The spectral gap from a supersymmetric partner

(a) On the line let W = −(1/4)e^(−x) + 1 + e^x and H₋ = −d²/dx² + W² − W′. Bound the gap Δ above its ground state.
(b) As in (a), with W = −2e^(−x) + 1 + e^x.
(c) As in (a), with W = −3e^(−x) + 1 + e^x.

Bounds are rounded outwards (lower ones down, upper ones up). Percentages come from the rounded numbers as printed.

(a) With Q = d/dx + W, H₋ = Q†Q annihilates the normalizable exp(−∫W). QQ† has the same spectrum without that zero, so Δ is the lowest level of H = QQ† = −d²/dx² + V, with V = W² + W′. Put y = e^(−x) > 0, so that y′ = −y and V = y²/16 − y/4 + 1/2 + 3/y + 1/y².

As H = H₋ + 2W′ and
  y(2W′ − 2) = y²/2 − 2y + 2 = (1/2)(y − 2)² ≥ 0
the Bakry–Émery bound is Δ ≥ 2.

For real w(x), integrating ‖ψ′ + wψ‖² by parts gives H = A†A + U, with A = d/dx + w and U = V + w′ − w². As A†A ≥ 0, Δ ≥ inf U, and a number lies under U if the difference can be written with no negative term.

With w = by + a, U = (1/16 − b²)y² − (2ab + b + 1/4)y + 1/2 − a² + 3/y + 1/y², and inf U is largest near a = 0.770 and b = −0.250. For w = 1 − y/4,
  w′ = y/4 and w² = y²/16 − y/2 + 1
  U = y/2 − 1/2 + 3/y + 1/y²
  y²(U − 33/16) = y³/2 − 41y²/16 + 3y + 1 = (y − 8/3)²(y/2 + 5/48) + 7/27 ≥ 0
so Δ ≥ 33/16 > 2.06.

With w = ky + b + a/y, U = (1/16 − k²)y² − (2bk + k + 1/4)y − 2ak − b² + 1/2 + (−2ab + a + 3)/y + (1 − a²)/y², and inf U is largest near a = 1.00, b = 0.532 and k = −0.250. For w = −y/4 + 1/2 + 1/y,
  w′ = y/4 + 1/y and w² = y²/16 − y/4 − 1/4 + 1/y + 1/y²
  U = y/4 + 3/4 + 3/y
  y(U − 69/28) = y²/4 − 12y/7 + 3 = (1/4)(y − 24/7)² + 3/49 ≥ 0
so Δ ≥ 69/28 > 2.46.

No orthogonality is needed for an upper bound on the partner. Take ψ = φ = y² e^(−y/2), so that ψ′/φ = y/2 − 2. Averaging over the normalized φ², ⟨yⁿ⁺¹⟩/⟨yⁿ⟩ = n + 4, so ⟨1/y²⟩ = 1/6, ⟨1/y⟩ = 1/3, ⟨y⟩ = 4 and ⟨y²⟩ = 20. Then
  kinetic = ⟨y²/4 − 2y + 4⟩ = 5 − 8 + 4 = 1
  potential = ⟨y²/16 − y/4 + 1/2 + 3/y + 1/y²⟩ = 5/4 − 1 + 1/2 + 1 + 1/6 = 23/12
and Δ ≤ 1 + 23/12 = 35/12 < 2.92.

So 2.46 ≤ Δ ≤ 2.92, a gap of 16% of Δ itself. Numerically (uncertified) Δ ≈ 2.819. On the same scale the lower bounds 2.00, 2.06 and 2.46 miss it by 29%, 27% and 13%, and the upper by 3.6%.

(b) Put y = e^(−x) > 0, so that y′ = −y and V = 4y² − 2y − 3 + 3/y + 1/y².

As H = H₋ + 2W′ and
  y(2W′ − 28/5) = 4y² − 28y/5 + 2 = 4(y − 7/10)² + 1/25 ≥ 0
the Bakry–Émery bound is Δ ≥ 28/5 = 5.6.

With w = ky + b + a/y, U = (4 − k²)y² − (2bk + k + 2)y − 2ak − b² − 3 + (−2ab + a + 3)/y + (1 − a²)/y², and inf U is largest near a = 1.00, b = 0.745 and k = −2.00. For w = −2y + 2/3 + 1/y,
  w′ = 2y + 1/y and w² = 4y² − 8y/3 − 32/9 + 4/(3y) + 1/y²
  U = 8y/3 + 5/9 + 8/(3y)
  y(U − 53/9) = 8y²/3 − 16y/3 + 8/3 = (8/3)(y − 1)² ≥ 0
so Δ ≥ 53/9 > 5.88.

Take ψ = φ = y⁴ e^(−4y), so that ψ′/φ = 4y − 4. Averaging over the normalized φ², ⟨yⁿ⁺¹⟩/⟨yⁿ⟩ = (n + 8)/8, so ⟨1/y²⟩ = 32/21, ⟨1/y⟩ = 8/7, ⟨y⟩ = 1 and ⟨y²⟩ = 9/8. Then
  kinetic = ⟨16y² − 32y + 16⟩ = 18 − 32 + 16 = 2
  potential = ⟨4y² − 2y − 3 + 3/y + 1/y²⟩ = 9/2 − 2 − 3 + 24/7 + 32/21 = 187/42
and Δ ≤ 2 + 187/42 = 271/42 < 6.46.

So 5.88 ≤ Δ ≤ 6.46, a gap of 9.1% of Δ itself. Numerically (uncertified) Δ ≈ 6.341. On the same scale the lower bounds 5.60 and 5.88 miss it by 12% and 7.3%, and the upper by 1.9%.

(c) Put y = e^(−x) > 0, so that y′ = −y and V = 9y² − 3y − 5 + 3/y + 1/y².

As H = H₋ + 2W′ and
  y(2W′ − 48/7) = 6y² − 48y/7 + 2 = 6(y − 4/7)² + 2/49 ≥ 0
the Bakry–Émery bound is Δ ≥ 48/7 > 6.85.

With w = ky + b + a/y, U = (9 − k²)y² − (2bk + k + 3)y − 2ak − b² − 5 + (−2ab + a + 3)/y + (1 − a²)/y², and inf U is largest near a = 1.00, b = 0.781 and k = −3.00. For w = −3y + 2/3 + 1/y,
  w′ = 3y + 1/y and w² = 9y² − 4y − 50/9 + 4/(3y) + 1/y²
  U = 4y + 5/9 + 8/(3y)
  y(U − 85/12) = 4y² − 235y/36 + 8/3 = 4(y − 235/288)² + 71/20736 ≥ 0
so Δ ≥ 85/12 > 7.08.

Take ψ = φ = y⁴ e^(−5y), so that ψ′/φ = 5y − 4. Averaging over the normalized φ², ⟨yⁿ⁺¹⟩/⟨yⁿ⟩ = (n + 8)/10, so ⟨1/y²⟩ = 50/21, ⟨1/y⟩ = 10/7, ⟨y⟩ = 4/5 and ⟨y²⟩ = 18/25. Then
  kinetic = ⟨25y² − 40y + 16⟩ = 18 − 32 + 16 = 2
  potential = ⟨9y² − 3y − 5 + 3/y + 1/y²⟩ = 162/25 − 12/5 − 5 + 30/7 + 50/21 = 431/75
and Δ ≤ 2 + 431/75 = 581/75 < 7.75.

So 7.08 ≤ Δ ≤ 7.75, a gap of 8.8% of Δ itself. Numerically (uncertified) Δ ≈ 7.589. On the same scale the lower bounds 6.85 and 7.08 miss it by 9.7% and 6.7%, and the upper by 2.1%.